A correlation in the three-state Potts antiferromagnet on the hyperoctagon lattice

The infinite hyperoctagon lattice has sites A, B, C and D in each cell (x,y,z). The bonds are A–B, A–C(1,0,0), A–D(0,0,−1), B–C, B–D, C–D(0,1,0) and their translates, where a bare letter means cell 0. Each site has one of the colours a, b, c, and δᵢⱼ is 1 for equal colours and 0 otherwise. The Boltzmann weight has a factor (1/8)^δᵢⱼ for each bond. Bound ⟨δᵢⱼ⟩ on sites C and D(0,1,0), averaged over the lattice's symmetries, in any periodic Gibbs state.

Bounds are rounded outwards (lower ones down, upper ones up), and the gaps between them come from the printed numbers.

Averaging over lattice symmetries and permuting the colours keeps a state Gibbs. In a Gibbs state any finite set of free sites has Boltzmann probabilities given its boundary (the Dobrushin–Lanford–Ruelle equations), but the boundary's distribution is unknown. So any quantity's average lies between its least and greatest conditional mean, and terms that average to zero by symmetry may be added to it first. The tables give these conditional means, with one boundary state for each distinct row of means, and in each ⟨X⟩ is the wanted average.

Let site 0 = A be free, with the boundary 1 = B, 2 = C(1,0,0), 3 = D(0,0,−1). Take X = (δ₀₁ + δ₀₂ + δ₀₃)/3.
boundary | odds a:b:c | X
aaa | 1:512:512 | 1/1025
aab | 1:8:64 | 10/219
abc | 1:1:1 | 1/3
X is least at aaa, so ⟨X⟩ ≥ 1/1025. X is greatest at abc, so ⟨X⟩ ≤ 1/3.

Let sites 0 = A and 1 = B be free, with the boundary 2 = C(1,0,0), 3 = D(0,0,−1), 4 = C, 5 = D. Take X = δ₀₁ and Y = (δ₀₂ + δ₀₃ + δ₁₄ + δ₁₅)/4. By symmetry ⟨X⟩ = ⟨Y⟩.
boundary | X | Y | X − (1/2)(X − Y) | X + (3/4)(X − Y)
aaaa | 0.108 | 0.014 | 0.061 | 0.179
aaab | 0.0919 | 0.0699 | 0.081 | 0.108
aabb | 176/4315 | 73/12945 | 601/25890 | 0.067
aabc | 17/1171 | 38/1171 | 0.0235 | 0.001
abab | 33/169 | 73/338 | 0.206 | 243/1352
abac | 17/681 | 97/1362 | 0.048 | −0.010
X − (1/2)(X − Y) is least at aabb, so ⟨X⟩ ≥ 601/25890. X + (3/4)(X − Y) is greatest at abab, so ⟨X⟩ ≤ 243/1352.

Let sites 0 = A, 1 = B and 2 = C be free, with the boundary 3 = C(1,0,0), 4 = D(0,0,−1), 5 = D, 6 = A(−1,0,0), 7 = D(0,1,0). Take X = (δ₀₁ + δ₁₂)/2, Y = δ₀₂ and V = (δ₃₄ + δ₆₇)/2. By symmetry ⟨Y⟩ = ⟨V⟩.
boundary | X | Y | V | X + (1/73)(Y − V) | X − (2/27)(Y − V)
aaaaa | 0.092 | 0.735 | 1 | 0.088 | 0.112
aaaab | 0.088 | 0.639 | 1/2 | 0.090 | 0.078
aaabb | 0.0735 | 0.3074 | 1 | 0.064 | 0.1248
aaabc | 0.0653 | 0.1174 | 1/2 | 0.060 | 0.094
aabaa | 0.030 | 0.574 | 1 | 0.0242 | 0.062
aabab | 0.042 | 0.485 | 1/2 | 0.042 | 0.043
aabac | 0.030 | 0.590 | 1/2 | 0.031 | 0.023
aabbc | 0.0974 | 0.1854 | 1/2 | 0.093 | 0.121
aabcc | 0.057 | 0.431 | 1 | 0.049 | 0.099
abaab | 0.042 | 0.742 | 0 | 0.052 | −0.013
abaac | 0.148 | 0.311 | 0 | 0.152 | 0.1250
ababc | 83/1460 | 0.230 | 0 | 0.060 | 0.040
abcab | 17/1073 | 0.7778 | 0 | 0.026 | −0.042
X + (1/73)(Y − V) is least at aabaa, so ⟨X⟩ ≥ 0.0242. X − (2/27)(Y − V) is greatest at abaac, so ⟨X⟩ ≤ 0.1250.

Using every such identity gives a linear program for the boundary states' probabilities. Each row below adds one set of free sites, which replaces any that it contains. Gaps are relative to |⟨δᵢⱼ⟩ − 1/3|, the distance from random states, which is 0.275 at the Monte Carlo estimate ⟨δᵢⱼ⟩ ≈ 0.058.
region added | unknowns | ⟨δᵢⱼ⟩ ≥ | ⟨δᵢⱼ⟩ ≤ | gap | time
each single site | 3 | 0.0009 | 0.334 | 121% | <0.01 s
A, B | 8 | 0.023 | 0.180 | 57% | <0.01 s
A, B, C | 25 | 0.026 | 0.115 | 32% | 0.02 s
A, B, C, D | 31 | 0.026 | 0.100 | 27% | 0.02 s
A, B, A(1,0,0), B(1,0,0), C(1,0,0) | 227 | 0.032 | 0.087 | 20% | 1 s

In row 4, the range is [0.019, 0.121] from one region and its own symmetries alone, the same with identities between single sites and [0.026, 0.100] with those between pairs. The largest shifts, in total variation, that each neighbour alone can cause in a site's distribution sum to as much as 3×56/73 ≈ 2.30, so Dobrushin's criterion does not apply. With the weight (1/8)^(δᵢⱼ) changed to w^(δᵢⱼ), row 4 gives [0.011, 0.086] at w = 1/15, [0.051, 0.119] at w = 1/5 and [0.109, 0.156] at w = 1/3.